Free energy of the spin-½ anisotropic XY antiferromagnet in a field on the trellis lattice with two types of bond at T = 8

The infinite trellis lattice has sites A and B in each cell (x,y). With a bare letter meaning cell 0, the bonds of type 1 are the translates of A–B, A–B(−1,0) and A–B(0,−1); those of type 2 are the translates of A–A(1,0) and B–B(1,0). Each site has Pauli matrices X, Y, Z, and H is the sum of 2 XᵢXⱼ + YᵢYⱼ over bonds of type 1, 4 XᵢXⱼ + 2 YᵢYⱼ over bonds of type 2 and −Zᵢ over sites. Bound f = −T ln tr e^(−H/T) per site.

Bounds are rounded outwards (lower ones down, upper ones up). Gaps and their scale Δ come from the printed numbers, and Δ is rounded up.

Cover the lattice with copies of a tile of N sites. The product of their Gibbs states gives Nf ≤ −T ln tr e^(−H_tile/T) + ⟨cut bonds⟩ (Gibbs–Bogoliubov).

The tile 1 = A, 2 = B has these levels.
even number of ↓: on ↑↑, ↓↓, [−2, 1; 1, 2] gives −√5, √5
odd number of ↓: on ↑↓, ↓↑, [0, 3; 3, 0] gives −3, 3
The trace is e^(3/8) + e^(0.28) + e^(−0.28) + e^(−3/8) ≈ 4.221, and the cut bonds average zero, so f ≤ −5.7602.

The tile 1 = B(−1,0), 2 = A, 3 = B, 4 = A(1,0), repeated by (2,0) and (0,1), has these levels.
even number of ↓: −12.599, −5.503, −3, −1.784, 0.118, 3, 4.121, 15.646
odd number of ↓: −10.769, −7.246, −4.604, −2.827, 0.136, 3.936, 6.785, 14.587
With them unrounded, the trace is e^(1.57) + e^(1.35) + e^(0.91) + e^(0.69) + e^(0.58) + … ≈ 23.638, so f ≤ −6.3257.

These are the bounds from the tiles found to keep the most squared coupling, with times that leave out that search.
N | bonds kept | f ≤ | time
2 | 1 of 5 | −5.7602 | <0.01 s
4 | 5 of 10 | −6.3257 | <0.01 s
6 | 9 of 15 | −6.5100 | <0.01 s
8 | 13 of 20 | −6.6032 | 0.02 s
10 | 17 of 25 | −6.6592 | 0.2 s

Now order the sites by y, then x, then letter. Give each a shield, a few earlier sites, and let h be its bonds to earlier sites plus its field. By strong subadditivity, f is at least the mean over sites of ⟨h⟩ − T[S(site and shield) − S(shield)]. Each term alone is at least −T ln λmax(R), where R is e^(−h/T) traced over the site.
A has the earlier neighbours B(−1,0), A(−1,0), B(0,−1), and R has eigenvalues 2.087, 2.090, 2.332, 2.353, 2.414, 2.441, 3.234, 3.238. Its shield then grows by B(1,−1).
B has the earlier neighbours A, B(−1,0), and R has eigenvalues 2.097, 2.231, 2.633, 2.766. Its shield then grows by B(1,−1), B(2,−1).
So −4 ln(3.238 × 2.766) gives f ≥ −8.77. The Markov entropy decomposition instead minimizes that mean over density matrices that agree wherever their images under H's symmetries overlap, with shields grown to k sites. Its gap to the best tiling's f ≤ −6.6592 is given relative to Δ = 1.64, the most that the best lower bound lets f lie below −T ln 2.
k | unknown averages | f ≥ | gap/Δ | time
2 | 63 | −7.3517 | 42% | 0.1 s
3 | 101 | −7.3416 | 42% | 0.1 s
4 | 412 | −7.1832 | 32% | 0.6 s

These are some uncertified averages in the density matrices that attain those bounds.
average | k = 2 | k = 3 | k = 4
⟨XX⟩ on A, B | −0.075 | −0.074 | −0.076
⟨YY⟩ on A, B | −0.065 | −0.049 | −0.057
⟨XX⟩ on A, B(0,−1) | −0.503 | −0.502 | −0.384
⟨YY⟩ on A, B(0,−1) | −0.137 | −0.130 | −0.116
⟨XX⟩ on A, A(1,0) | −0.511 | −0.513 | −0.498
⟨YY⟩ on A, A(1,0) | −0.186 | −0.189 | −0.200
⟨Z⟩ on A | 0.087 | 0.087 | 0.089
⟨XX⟩ on B(−1,0), B(0,−1) | −0.020 | −0.036 | −0.001
⟨XX⟩ on A(−1,0), B(0,−1) | 0.853 | 0.858 | 0.428

With translations as the only lattice symmetry, k = 3 gives −7.3831. For comparison, the high-temperature series −T ln 2 − (57/4)T⁻¹ + 18T⁻² − (167/24)T⁻³ is no bound. It is set beside the bounds on f here.
T | k = 3 ≥ | tiles ≤ | series
32 | −22.689 | −22.502 | −22.609
16 | −12.067 | −11.704 | −11.912
8 | −7.342 | −6.659 | −7.059
4 | −5.774 | −4.601 | −5.319
2 | −5.652 | −3.972 | −4.881